Moment hierarchy for the spin-1/2 Heisenberg model on a modulated body-centred cubic lattice, J = (1, 0.2)

Spins 1/2 sit on an infinite body-centred cubic lattice with a periodic pattern of couplings. Its 3D cell has one site (A), and A(0,1,0) is A shifted by (0,1,0) cells. Each cell's four bonds form two symmetry classes:
class 1, J₁ = 1: A–A(0,1,0), A–A(0,0,1) (making sheets)
class 2, J₂ = 0.2: A–A(1,0,0), A–A(1,1,1) (making sheets)
H = Σ J Sᵢ·Sⱼ counts each bond once, with ħ = 1. Bound the ground-state energy per site, e.

Bounds and proved ranges are rounded outwards (lower ends down, upper ends up), and a tiny safety margin can shift even round values. Gaps and percentages come from the printed numbers.

Let c₁, c₂ be the means of ⟨S·S⟩ over each class. Then e = 2c₁ + 0.4 c₂. Squares give a first bound. Their four-spin terms cancel by S×S = iS, and an unbonded pair is given its extreme S·S.
Let S be A's spin, and L₁ the sum over A(0,1,0), A(0,−1,0), A(0,0,1), A(0,0,−1) and L₂ the sum over A(1,0,0), A(−1,0,0), A(1,1,1), A(−1,−1,−1). For U = −3.25 S − 0.5 L₁ − 0.09 L₂ + iS×(L₁ + 0.17 L₂) and V = 1.63 + S·(L₁ + 0.17 L₂),
  0 ≤ U†·U + V² = 10.578775 + 11.01 S·L₁ + 2.1847 S·L₂ + L₁² + 0.345 L₁·L₂ + 0.029775 L₂².
On average S·L₁ = 4c₁, S·L₂ = 4c₂, L₁² ≤ 6, L₁·L₂ ≤ 4 and L₂² ≤ 6, so 44.04 c₁ + 8.7388 c₂ ≥ −18.137425.
Multiplying by 0.04541 gives e ≥ −0.82363 + R, with the remainder R = 0.00015 c₁ + 0.00318 c₂ (rounded away from zero). Since c₁ ≥ −3/4 and c₂ ≥ −3/4, R ≥ −0.0025. So e ≥ −0.8262.

Any state bounds e from above. These repeat a unit along the given cell vectors, perhaps with commuting or disjoint gates on top, so that interval arithmetic can evaluate them on the infinite lattice.
optimized unit | repeated by | e ≤
two unentangled spins | (1,1,0) (1,0,1) (0,1,1) | −0.6 + 10⁻⁶
two spins with 8 commuting gates exp(−iθSᶻSᶻ), one a bond, in local axes | (1,1,0) (1,0,1) (0,1,1) | −0.7206
one 16-site cluster | (2,2,0) (2,0,2) (0,2,2) | −0.6830
one 16-site cluster joined by four 4-site gates | (2,2,0) (2,0,2) (0,2,2) | −0.7299

The matrix ⟨P†Q⟩ over any list of operators is positive semidefinite in every state. A ground state averaged over symmetries keeps its energy, so entries can be equated under translations and 8 point operations, and many vanish or coincide by spin symmetries and time reversal. Optimizing over the remaining entries, or moments, is a semidefinite program, whose dual certificate is verified in interval arithmetic. The list is centred on A, with 1 included, and reach is the sum of an operator's sites' distances from the centre, in bonds. For example, with A, A(0,1,0), A(1,0,0) as sites 0 to 2, the matrix's real part, summed over components, includes
P \ Q | S₀ | S₁ | S₂ | iS₀×S₁ | iS₀×S₂
S₀ | 3/4 | c₁ | c₂ | −c₁ | −c₂
S₁ | c₁ | 3/4 | ⟨S₁·S₂⟩ | c₁ | 0
S₂ | c₂ | ⟨S₁·S₂⟩ | 3/4 | 0 | c₂
iS₀×S₁ | −c₁ | c₁ | 0 | 3/8 − (1/2)c₁ | (1/2)⟨S₁·S₂⟩
iS₀×S₂ | −c₂ | 0 | c₂ | (1/2)⟨S₁·S₂⟩ | 3/8 − (1/2)c₂

rung | operators added (how many) | moments | e ≥ | relative gap to −0.7299 | uncertified c₁, c₂ | seconds
1 | Sᵢ to reach 1 (9) | 9 | −1.8001 | 147% | −0.75, −0.75 | <0.1
2 | Sᵢ to reach 2 (35) | 38 | −1.8001 | 147% | −0.75, −0.75 | <0.1
3 | Sᵢ·Sⱼ on bonds to reach 3 (64) | 153 | −1.1345 | 55% | −0.49, −0.40 | <0.1
4 | Sᵢ×Sⱼ on bonds to reach 3 (64) | 374 | −0.7934 | 8.7% | −0.35, −0.22 | 0.2
5 | rank-2 SᵢSⱼ on bonds to reach 3 (64) | 374 | −0.7934 | 8.7% | −0.35, −0.22 | 0.3
6 | products of spins two steps apart to reach 2 (162) | 1208 | −0.7673 | 5.1% | −0.34, −0.20 | 2
7 | three-spin products to reach 2 (112) | 1208 | −0.7659 | 4.9% | −0.34, −0.20 | 4
8 | Sᵢ to reach 3 (91); Sᵢ·Sⱼ on bonds to reach 5 (216); three-spin products to reach 3 (336) | 3056 | −0.7588 | 4.0% | −0.34, −0.20 | 27
Rank 2 is the symmetric traceless part of the tensor product, and pairs two steps apart get all three products. Three-spin products live on connected triples, as Sᵢ(Sⱼ·Sₖ) and Sᵢ·(Sⱼ×Sₖ). The levels of a three-arm star require c₁ + 2c₂ ≥ −1.25, but rungs 1, 2 and 3 have −2.25, −2.25 and −1.29. Rung 4 has −0.79.

Starting from rung 7's −0.7659, each group of operators is either dropped or extended by one shell, and the extensions' gains were used to choose rung 8:
operators | e ≥ if dropped | next reach (how many) | moments | e ≥ if extended
Sᵢ | −0.7787 | 3 (91) | 1541 | −0.7599
Sᵢ·Sⱼ on bonds | −0.7662 | 5 (216) | 2021 | −0.7656
Sᵢ×Sⱼ on bonds | −0.7786 | 5 (216) | 2822 | −0.7607
rank-2 SᵢSⱼ on bonds | −0.7659 | not run | – | –
products of spins two steps apart | −0.7821 | not run | – | –
three-spin products | −0.7673 | 3 (336) | 1208 | −0.7620
Dropping products of spins two steps apart costs most, 0.0162 or 45% of that rung's gap. Of the extensions that were run, that of Sᵢ gains most, 0.006 or 17% of that rung's gap. Adding Sᵢ·Sⱼ on bonds gained 0.6656 at first, but only 0.0003 of that is lost by dropping them now.

Rung 8 raises the −0.8262 worked out above to −0.7588, with a separate certificate that isn't printed. So −0.7588 ≤ e ≤ −0.7299, which is 0.1299 to 0.1588 below the unentangled state's −0.6. Quantum Monte Carlo on 1000 sites at temperature 1/40 gives an uncertified −0.7378 ± 0.0002, 73% of the way from the lower bound to the upper. Minimizing and maximizing a mean under rung 7 and e ≤ −0.7299 bounds it too.
symmetry-averaged mean | rung 8, uncertified | best trial state | proved range
c₁ | −0.339 | −0.327 | −0.355 to −0.308
c₂ | −0.202 | −0.192 | −0.283 to −0.051
S·S on A–A(1,1,0) (2 steps) | 0.188 | not run | 0.041 to 0.243
S·S on A–A(0,1,1) (2 steps) | 0.223 | not run | ≥ 0.135
S·S on A–A(2,1,0) (3 steps) | −0.177 | not run | −0.288 to 0.204
S·S on A–A(1,2,0) (3 steps) | −0.191 | not run | −0.286 to −0.017
S·S on A–A(2,2,0) (4 steps) | 0.181 | not run | not run

At other values of J₂, rung 7 and a state with commuting gates, its repeating unit and angles chosen afresh for each row, give these bounds, beside the rung's uncertified means:
J₂ | e ≥ | e ≤ | relative gap | c₁ | c₂ | S·S on A–A(1,1,0)
−0.4 | −0.8474 | −0.8003 | 5.9% | −0.34 | 0.21 | −0.23
−0.2 | −0.7667 | −0.7172 | 6.9% | −0.35 | 0.19 | −0.20
0 | −0.7100 | −0.6394 | 11% | −0.35 | 0.00 | 0.00
0.4 | −0.8557 | −0.8131 | 5.2% | −0.33 | −0.24 | 0.22
0.6 | −0.9586 | −0.9140 | 4.9% | −0.32 | −0.27 | 0.23
1 | −1.1860 | −1.1324 | 4.7% | −0.30 | −0.30 | 0.23